Anisotropic chiral Rabi model with a Kerr term: fifth level of a sector

A doublet (σz = ±1, σ₊ = σ₋† = |↑⟩⟨↓|) couples to untruncated oscillators a and b. In units of a's quantum,
H = a†a + b†b + σz + 0.05a†²a² + 0.4(aσ₊ + a†σ₋) + 0.6(b†σ₊ + bσ₋).
Enclose the fifth-lowest eigenvalue E among the states that H connects to |0,0,↓⟩ (no quanta in a, none in b).

Bounds are rounded outwards (lower ones down, upper ones up). Gaps and percentage errors come from the printed numbers.

aσ₊ annihilates |0,0,↓⟩, and b†σ₊ and a†σ₋ alternately generate |0,0,↓⟩, |0,1,↑⟩, |1,1,↓⟩, |1,2,↑⟩, |2,2,↓⟩, …. In this chain d(n) = ⟨n|H|n⟩ and β(n) = ⟨n−1|H|n⟩², counting sites from 0.
|j,j,↓⟩: d(2j) = j + j − 1 + 0.05j(j−1) = 0.05j² + 1.95j − 1, β(2j) = 0.16j.
|j,j+1,↑⟩: d(2j+1) = j + (j+1) + 1 + 0.05j(j−1) = 0.05j² + 1.95j + 2, β(2j+1) = 0.36(j+1).
Thus d = −1, 2, 1, 4, 3.1, 6.1, 5.3, 8.3, … and β = 0, 0.36, 0.16, 0.72, 0.32, 1.08, 0.48, 1.44, ….

For any weight q > 0, a link can lower the energy by at most qψ(n)² + (β/q)ψ(n−1)², by a completed square. So H ≥ diag R, with R(n) = d(n) − q(n) − β(n+1)/q(n+1) and q(0) = 0. For the tail, q(2j) = 0.125j and q(2j+1) = 0.64(j+1) give
R(2j) = 0.05j² + 1.95j − 1 − 0.125j − 0.5625 = 0.05j² + 1.825j − 1.5625,
R(2j+1) = 0.05j² + 1.95j + 2 − 0.64(j+1) − 1.28 = 0.05j² + 1.31j + 0.08.
Beyond site 9, R(n) ≥ R(11) = 7.88 ≥ x = 4.349, so there the pivots of H − x, eliminated inwards by p(n) = d(n) − x − β(n+1)/p(n+1), are at least q(n). From q(10) = 0.625, rounding down:
p(9): 6.251 − 0.8/0.625 → 4.971
p(8): 3.251 − 1.8/4.971 → 2.888
p(7): 3.951 − 0.64/2.888 → 3.729
p(6): 0.951 − 1.44/3.729 → 0.564
p(5): 1.751 − 0.48/0.564 → 0.899
p(4): −1.249 − 1.08/0.899 → −2.451
p(3): −0.349 + 0.32/2.451 → −0.219
p(2): −3.349 + 0.72/0.219 → −0.062
p(1): −2.349 + 0.16/0.062 → 0.231
p(0): −5.349 − 0.36/0.231 → −6.908
With four negative pivots, Sylvester's law of inertia allows at most four levels below x, so E ≥ 4.349.

Cutting the chain after site 9 can only raise each level (Ritz). At x = 4.351, rounding up:
p(9): 6.249 → 6.249
p(8): 3.249 − 1.8/6.249 → 2.961
p(7): 3.949 − 0.64/2.961 → 3.733
p(6): 0.949 − 1.44/3.733 → 0.564
p(5): 1.749 − 0.48/0.564 → 0.898
p(4): −1.251 − 1.08/0.898 → −2.453
p(3): −0.351 + 0.32/2.453 → −0.22
p(2): −3.351 + 0.72/0.22 → −0.078
p(1): −2.351 + 0.16/0.078 → −0.299
p(0): −5.351 + 0.36/0.299 → −4.146
Five are negative, so E < 4.351.

Likewise, with more digits and enough sites to converge, for levels 1 to 6:
level | uncoupled | lower | upper
1 | −1 | −1.1186 | −1.1185
2 | 1 | 0.6704 | 0.6705
3 | 2 | 2.2028 | 2.2029
4 | 3.1 | 2.6079 | 2.6080
5 | 4 | 4.3500 | 4.3501
6 | 5.3 | 4.6860 | 4.6861
Levels 5 and 6 stay at least 0.335 apart.

Levels 4 to 6 have the mean spacing D ≈ 1.04. Each row is a separate certificate, whose pivots keep more digits than the worked ones.
last site kept | lower (pivots) | upper (chain cut there) | gap/D | time
4 | 2.90 (tail) | 4.45 | 1.5 | 3 ms
5 | 4.316 | 4.385 | 0.066 | 3 ms
6 | 4.327 | 4.367 | 0.038 | 4 ms
8 | 4.34988 | 4.35024 | 3.5e-4 | 3 ms
9 | 4.350023 | 4.350071 | 4.6e-5 | 4 ms
11 | 4.350065898 | 4.350065935 | 3.6e-8 | 6 ms
(tail): set by the least R further out.

The uncertified eigenvector's largest weights are 76.2% on |1,2,↑⟩, 8.2% on |3,3,↓⟩ and 5.4% on |2,3,↑⟩, with ⟨a†a⟩ ≈ 1.28, ⟨b†b⟩ ≈ 2.10 and ⟨σz⟩ ≈ 0.652. Second-order perturbation theory about site 3 gives 4 + 0.72/3 + 0.32/0.9 ≈ 4.596, which is too high by 24% of D.